Casimir inequalities for the spin-(½, 1) Heisenberg two-leg ladder

Each cell n ∈ ℤ has spins aₙ and bₙ of lengths ½ and 1 (ħ = 1), and

H = Σₙ [2 (aₙ·aₙ₊₁ + bₙ·bₙ₊₁) + aₙ·bₙ].

Bound the ground-state energy per cell, e, in exact rationals by adding angular momenta.

Bounds and percentage ranges are rounded outwards (lower ends down, upper ends up). The gap and percentages come from the printed bounds.

Averaged over n, let x = ⟨aₙ·aₙ₊₁⟩, y = ⟨bₙ·bₙ₊₁⟩ and z = ⟨aₙ·bₙ⟩, so that e = 2x + 2y + z. A block here is two groups of spins, with one coupling inside each and one between them. The pairs in a group of total length A add up to [A(A + 1) − Σs(s + 1)]/2, and groups of lengths A ≥ B have a scalar product in [−B(A + 1), AB]. A block's lowest level is a linear inequality on the means, and a linear program combines these.

Single bonds give x ≥ −3/4, y ≥ −2 and z ≥ −1, so e ≥ −3/2 − 4 − 1 = −13/2 = −6.5.

Blocks of three spins:
- a₂·(a₁ + a₃) ≥ −½×(1 + 1), so x ≥ −1/2 (the last optimum had −3/4).
- a₁·(b₁ + a₂) ≥ −½×(3/2 + 1), so x + z ≥ −5/4 (was −7/4).
- b₂·(b₁ + b₃) ≥ −1×(2 + 1), so y ≥ −3/2 (was −2).
Then e = x + (x + z) + 2y ≥ −1/2 − 5/4 − 3 = −19/4 = −4.75. An optimal point is x = −1/2, y = −3/2, z = −3/4.

Blocks of four spins:
- b₂·(b₁ + a₂ + b₃) ≥ −1×(5/2 + 1), so 2y + z ≥ −7/2 (was −15/4).
Then e = 2x + (2y + z) ≥ −1 − 7/2 = −9/2 = −4.5. An optimal point is x = −1/2, y = −3/2, z = −1/2. Such blocks of five or six gain nothing in x, y and z alone.

All two-group blocks of up to six among seven consecutive spins (ordered a₁, b₁, a₂, …), with 10 unknowns, stay at −9/2.

From above, take products of blocks in which two groups at full length are coupled to their least total spin. The projection theorem gives the moments, and a bond between blocks has their product. Periods of 1, 2, 3 and 4 cells were searched.
- Single spins, repeated every two cells: point a₁, b₂ up and b₁, a₂ down. Then x = −1/4, y = −1 and z = −1/2, so e ≤ −3.
- Pairs: nothing lower was found.
- Up to five spins, repeated every four cells: couple a₁ + b₂ + a₃ (spin 2) with a₂ to total spin 3/2, pointing up, so that, for example, ⟨a₂·b₂⟩ = −3/4, ⟨a₁·a₂⟩ = −3/8, ⟨bᶻ₂⟩ = 9/10, ⟨aᶻ₁⟩ = 9/20 and ⟨aᶻ₂⟩ = −3/10; couple b₃ + a₄ + b₅ (spin 5/2) with b₄ to total spin 3/2, pointing down, so that, for example, ⟨a₄·b₄⟩ = −7/10, ⟨b₃·b₄⟩ = −7/5, ⟨aᶻ₄⟩ = −21/50, ⟨bᶻ₃⟩ = −21/25 and ⟨bᶻ₄⟩ = 3/5. Then x = (−2×3/8 − 2×189/1000)/4 = −141/500, y = (−2×189/250 − 2×7/5)/4 = −539/500 and z = (−2×189/500 − 3/4 − 7/10)/4 = −1103/2000, so e ≤ −6543/2000 = −3.2715.

Numerically, weighted clusters of 10 spins certify e ≥ −4.133 (0.8 s for the best cluster tried), and a matrix-product state of bond dimension 32 certifies e ≤ −4.016 (1 s). The gap between the rational bounds −9/2 and −6543/2000 is 1.23, about 31% of |e| ≈ 4.016. By the numerical bounds, the rational lower bound's own error is 29 to 40% of that gap.

The matrix-product state has x = −0.400, y = −1.346 and z = −0.524 (uncertified). Its excess over −9/2 is the sum of each inequality's slack times its multiplier:

inequality | slack | multiplier | product
x ≥ −1/2 | 0.100 | 2 | 0.200
2y + z ≥ −7/2 | 0.284 | 1 | 0.284

These products, from the rounded means, add up to 0.484.

With coupling J on the z bonds, e = 2x + 2y + Jz. Other blocks then matter too:
- a₂·(a₁ + b₂ + a₃) ≥ −½×(2 + 1), so 2x + z ≥ −3/2.

J | optimal x, y, z | e ≥
0 to 2 | −1/2, −3/2, −1/2 | −4 − (1/2)J
2 to 8 | −1/4, −5/4, −1 | −3 − J